Adsorbed layer on the stuffed kagome lattice, with V₁, V₁′, V₂′, V₃ and ε_B

The infinite stuffed kagome lattice consists of the integer points (x, y), of type A where x and y are both even and B elsewhere, with metric R² = x² + xy + y². Each site has an occupation n = 0 or 1, and H = Σ V nᵢnⱼ, counting each pair once, with couplings labelled by symmetry class. A particle also costs ε_B on type B. The particles model adatoms on the top (A) and bridge (B) sites of a close-packed layer, ignoring any lower symmetry of the substrate.

class | R² | example | pairs per site
1 | 1 | (0,0) to (1,0), A–B | 3/2
1′ | 1 | (1,0) to (0,1), B–B | 3/2
2′ | 3 | (−1,0) to (0,1), B–B | 3/2
3 | 4 | (0,1) to (2,1), B–B, ends share no class-1 neighbours | 3/2

Bound the least energy per site E₀ at each coverage θ from 0 to 1, for (V₁, V₁′, V₂′, V₃, ε_B) = (20, 6, −6, 3, 7), (1, 1, −1, 1, 1) and (3, 1, 1, 1, 0).

With spatial averages θ = ⟨n⟩ and P = ⟨nᵢnⱼ⟩, the energy per site is E = (3/2)V₁P₁ + (3/2)V₁′P₁′ + (3/2)V₂′P₂′ + (3/2)V₃P₃ + (3/4)ε_B θ_B. An inequality that holds in every state of a small cluster can be averaged over all the cluster's symmetry images. That makes it a linear constraint on these moments in any configuration, periodic or not. Below, a, b, c, … are the values on a cluster's sites, in order, and brackets give the classes of their pairs. Coexisting domains of two structures attain the chord between their points (θ, E). Kanamori's method proves a chord to be E₀ by writing E minus the chord as a sum of nonnegative terms. Overall θ = (θ_A + 3θ_B)/4.

For (20, 6, −6, 3, 7), E = (21/4)θ_B + 30P₁ + 9P₁′ − 9P₂′ + (9/2)P₃. A search of periodic cells suggests these structures, with moments (θ_A, θ_B, P₁, P₁′, P₂′, P₃):
I: the empty lattice; (0, 0, 0, 0, 0, 0); θ = 0, E = 0
II: particles only at (0,1), (3,1), (1,2), with periods (2,2), (−2,4) (12-site √3×√3 cell); (0, 1/3, 0, 0, 1/3, 0); θ = 1/4, E = −5/4
III: particles only where x − y ≡ 0 mod 3 (12-site √3×√3 cell); (1/3, 1/3, 0, 0, 1/3, 0); θ = 1/3, E = −5/4
IV: particles only at (1,0), (0,1), (2,1), (3,1), (1,2), (1,3), with periods (2,2), (−2,4) (12-site √3×√3 cell); (0, 2/3, 0, 1/3, 2/3, 1/3); θ = 1/2, E = 2
V: vacancies on type A and particles on type B; (0, 1, 0, 1, 1, 1); θ = 3/4, E = 39/4
VI: the full lattice; (1, 1, 1, 1, 1, 1); θ = 1, E = 159/4

On the pair a (−1,0), b (0,1) [types BB; in class 2′], L₁ = ⟨a(1−b)⟩ = θ_B − P₂′ ≥ 0.
Chord I–II is exact, as E + 5θ = 9L₁ + (5/4)θ_A + 30P₁ + 9P₁′ + (9/2)P₃ ≥ 0.
On the straight row a (0,1), b (1,1), c (2,1) [types BBB; ab, bc in class 1′; ac in 3], the integer N = a+b+c has ⟨N⟩ = 3θ_B and ⟨N²⟩ = 3θ_B + 4P₁′ + 2P₃, so (N−1)(N−2) ≥ 0 gives L₂ = 1 − 3θ_B + 2P₁′ + P₃ ≥ 0.
Chord II–III is exact, as E + 5/4 = 9L₁ + (5/4)L₂ + 30P₁ + (13/2)P₁′ + (13/4)P₃ ≥ 0.
On (1,0), (0,1), (2,1) [types BBB; ab in 1′; ac in 2′; bc in 3], (b+c−a)(b+c−a−1) ≥ 0 gives L₃ = θ_B − P₁′ − P₂′ + P₃ ≥ 0.
On (0,0), (1,0), (0,1) [types ABB; ab, ac in 1; bc in 1′], (a+b+c−1)(a+b+c−2) ≥ 0 gives L₄ = 1 − θ_A − 2θ_B + 2P₁ + P₁′ ≥ 0.
Chord III–IV is exact, as E − ((39/2)θ − 31/4) = (59/8)L₁ + (23/8)L₂ + (13/8)L₃ + (39/8)L₄ + (81/4)P₁ ≥ 0.
Chord IV–V is exact, as E − (31θ − 27/2) = (9/2)L₁ + (9/2)L₃ + (27/2)L₄ + (23/4)θ_A + 3P₁ ≥ 0.
On (0,0), (1,0) [types AB; in class 1], L₅ = ⟨(1−a)(1−b)⟩ = 1 − θ_A − θ_B + P₁ ≥ 0.
On (1,0), (0,1) [types BB; in class 1′], L₆ = ⟨(1−a)(1−b)⟩ = 1 − 2θ_B + P₁′ ≥ 0.
Chord V–VI is exact, as E − (120θ − 321/4) = (9/2)L₃ + 30L₅ + (27/2)L₆ + (129/4)(1 − θ_B) + (9/2)(1 − P₂′) ≥ 0.

So at chemical potential μ the ground state has θ = 1/4 for −5 < μ < 0, θ = 1/3 for 0 < μ < 39/2, θ = 1/2 for 39/2 < μ < 31 and θ = 3/4 for 31 < μ < 120. A linear program at fixed θ also bounds E₀, starting from the range that the one-site moments leave each term alone (Fréchet's inequalities). The table gives its bound at the θ of II, III, IV and V as larger clusters are admitted, and the worst gap there, relative to the 435/32 by which V beats a random arrangement with the same θ, which has E = 747/32.

θ | 1/4 | 1/3 | 1/2 | 3/4 | gap
each term alone (Fréchet) | −5/4 | −5/3 | −15/8 | 39/4 | 29%
plus L on ≤ 3 sites | −5/4 | −5/4 | 2 | 39/4 | 0

For (1, 1, −1, 1, 1), E = (3/4)θ_B + (3/2)P₁ + (3/2)P₁′ − (3/2)P₂′ + (3/2)P₃. The candidates are:
I: θ = 0, E = 0
II: θ = 1/4, E = −1/4
III: θ = 1/3, E = −1/4
VII: particles only at (0,0), (2,0), (0,1), (3,1), (0,2), (1,2), with periods (2,2), (−2,4) (12-site √3×√3 cell); (1, 1/3, 1/3, 0, 1/3, 0); θ = 1/2, E = 1/4
VIII: vacancies only where x − y ≡ 0 mod 3 (12-site √3×√3 cell); (2/3, 2/3, 1/3, 1/3, 2/3, 1/3); θ = 2/3, E = 1
IX: vacancies only at (0,1), (3,1), (1,2), with periods (2,2), (−2,4) (12-site √3×√3 cell); (1, 2/3, 2/3, 1/3, 2/3, 1/3); θ = 3/4, E = 3/2
VI: θ = 1, E = 15/4

Chord I–II is exact, as E + θ = (3/2)L₁ + (1/4)θ_A + (3/2)P₁ + (3/2)P₁′ + (3/2)P₃ ≥ 0.
Chord II–III is exact, as E + 1/4 = (3/2)L₁ + (1/4)L₂ + (3/2)P₁ + P₁′ + (5/4)P₃ ≥ 0.
Chord III–VII is exact, as E − (3θ − 5/4) = (5/4)L₁ + (1/2)L₂ + (1/4)L₃ + (3/4)L₄ + (3/4)P₃ ≥ 0.
Chord VII–VIII is exact, as E − ((9/2)θ − 2) = (7/8)L₁ + (7/8)L₂ + (5/8)L₃ + (3/8)L₄ + (3/4)L₅ ≥ 0.
Chord VIII–IX is exact, as E − (6θ − 3) = (3/4)L₁ + (3/4)L₂ + (3/4)L₃ + (3/2)L₅ + (3/4)L₆ ≥ 0.
Chord IX–VI is exact, as E − (9θ − 21/4) = (3/2)L₃ + (3/2)L₅ + 3L₆ + (3/4)(1 − θ_A) ≥ 0.
So θ = 1/4 for −1 < μ < 0, θ = 1/3 for 0 < μ < 3, θ = 1/2 for 3 < μ < 9/2, θ = 2/3 for 9/2 < μ < 6 and θ = 3/4 for 6 < μ < 9. At θ = 1/2 the linear program's bound, with Fréchet's inequalities always kept, drops from 1/4 to 0 without L₂, 3/16 without L₃ and 1/8 without L₄. No other single L matters there.

For (3, 1, 1, 1, 0), E = (9/2)P₁ + (3/2)P₁′ + (3/2)P₂′ + (3/2)P₃. The candidates are:
I: θ = 0, E = 0
X: particles on type A and vacancies on type B; (1, 0, 0, 0, 0, 0); θ = 1/4, E = 0
XI: particles only at (0,0), (1,1), (2,1), (1,2), (3,2), (2,3), (3,3), with periods (4,0), (0,4) (16-site 2×2 cell); (1/4, 1/2, 0, 1/4, 1/4, 0); θ = 7/16, E = 3/4
XII: vacancies only at (0,0), (1,1), (2,1), (1,2), (3,2), (2,3), (3,3), with periods (4,0), (0,4) (16-site 2×2 cell); (3/4, 1/2, 1/4, 1/4, 1/4, 0); θ = 9/16, E = 15/8
V: θ = 3/4, E = 9/2
VI: θ = 1, E = 9

Chord I–X is exact, as E = (9/2)P₁ + (3/2)P₁′ + (3/2)P₂′ + (3/2)P₃ ≥ 0.
On the centred triangle a (1,−1), b (−1,0), c (0,0), d (0,1) [types BBAB; ac, bc, cd in 1; ab, ad, bd in 2′], N = a+b+c+d has ⟨N⟩ = θ_A + 3θ_B and ⟨N²⟩ = θ_A + 3θ_B + 6P₁ + 6P₂′, so (N−1)(N−2) ≥ 0 gives L₇ = 1 − θ_A − 3θ_B + 3P₁ + 3P₂′ ≥ 0.
On the rhombus a (0,0), b (1,0), c (−1,1), d (0,1) [types ABBB; ab, ac, ad in 1; bd, cd in 1′; bc in 2′], N = a+b+c+d has ⟨N⟩ = θ_A + 3θ_B and ⟨N²⟩ = θ_A + 3θ_B + 6P₁ + 4P₁′ + 2P₂′, so (N−1)(N−2) ≥ 0 gives L₈ = 1 − θ_A − 3θ_B + 3P₁ + 2P₁′ + P₂′ ≥ 0.
Chord X–XI is exact, as E − (4θ − 1) = (1/4)L₇ + (3/4)L₈ + (3/2)P₁ + (3/2)P₃ ≥ 0.
On (−1,0), (0,0), (0,1) [types BAB; ab, bc in 1; ac in 2′], (a+b+c−1)(a+b+c−2) ≥ 0 gives L₉ = 1 − θ_A − 2θ_B + 2P₁ + P₂′ ≥ 0.
Chord XI–XII is exact, as E − (9θ − 51/16) = (15/16)L₂ + (9/16)L₃ + (3/16)L₄ + (33/16)L₉ ≥ 0.
On (0,1), (2,1) [types BB; in class 3], L₁₀ = ⟨(1−a)(1−b)⟩ = 1 − 2θ_B + P₃ ≥ 0.
On the sites of L₇, N = a+b+c+d has ⟨N⟩ = θ_A + 3θ_B and ⟨N²⟩ = θ_A + 3θ_B + 6P₁ + 6P₂′, so (N−2)(N−3) ≥ 0 gives L₁₁ = 3 − 2θ_A − 6θ_B + 3P₁ + 3P₂′ ≥ 0.
On the sites of L₈, N = a+b+c+d has ⟨N⟩ = θ_A + 3θ_B and ⟨N²⟩ = θ_A + 3θ_B + 6P₁ + 4P₁′ + 2P₂′, so (N−2)(N−3) ≥ 0 gives L₁₂ = 3 − 2θ_A − 6θ_B + 3P₁ + 2P₁′ + P₂′ ≥ 0.
Chord XII–V is exact, as E − (14θ − 6) = (3/2)L₅ + (3/2)L₁₀ + (1/4)L₁₁ + (3/4)L₁₂ ≥ 0.
On the sites of L₁, L₁₃ = ⟨(1−a)(1−b)⟩ = 1 − 2θ_B + P₂′ ≥ 0.
Chord V–VI is exact, as E − (18θ − 9) = (9/2)L₅ + (3/2)L₆ + (3/2)L₁₀ + (3/2)L₁₃ ≥ 0.
So θ = 1/4 for 0 < μ < 4, θ = 7/16 for 4 < μ < 9, θ = 9/16 for 9 < μ < 14 and θ = 3/4 for 14 < μ < 18.

The searches whose results were kept took 0.6 s.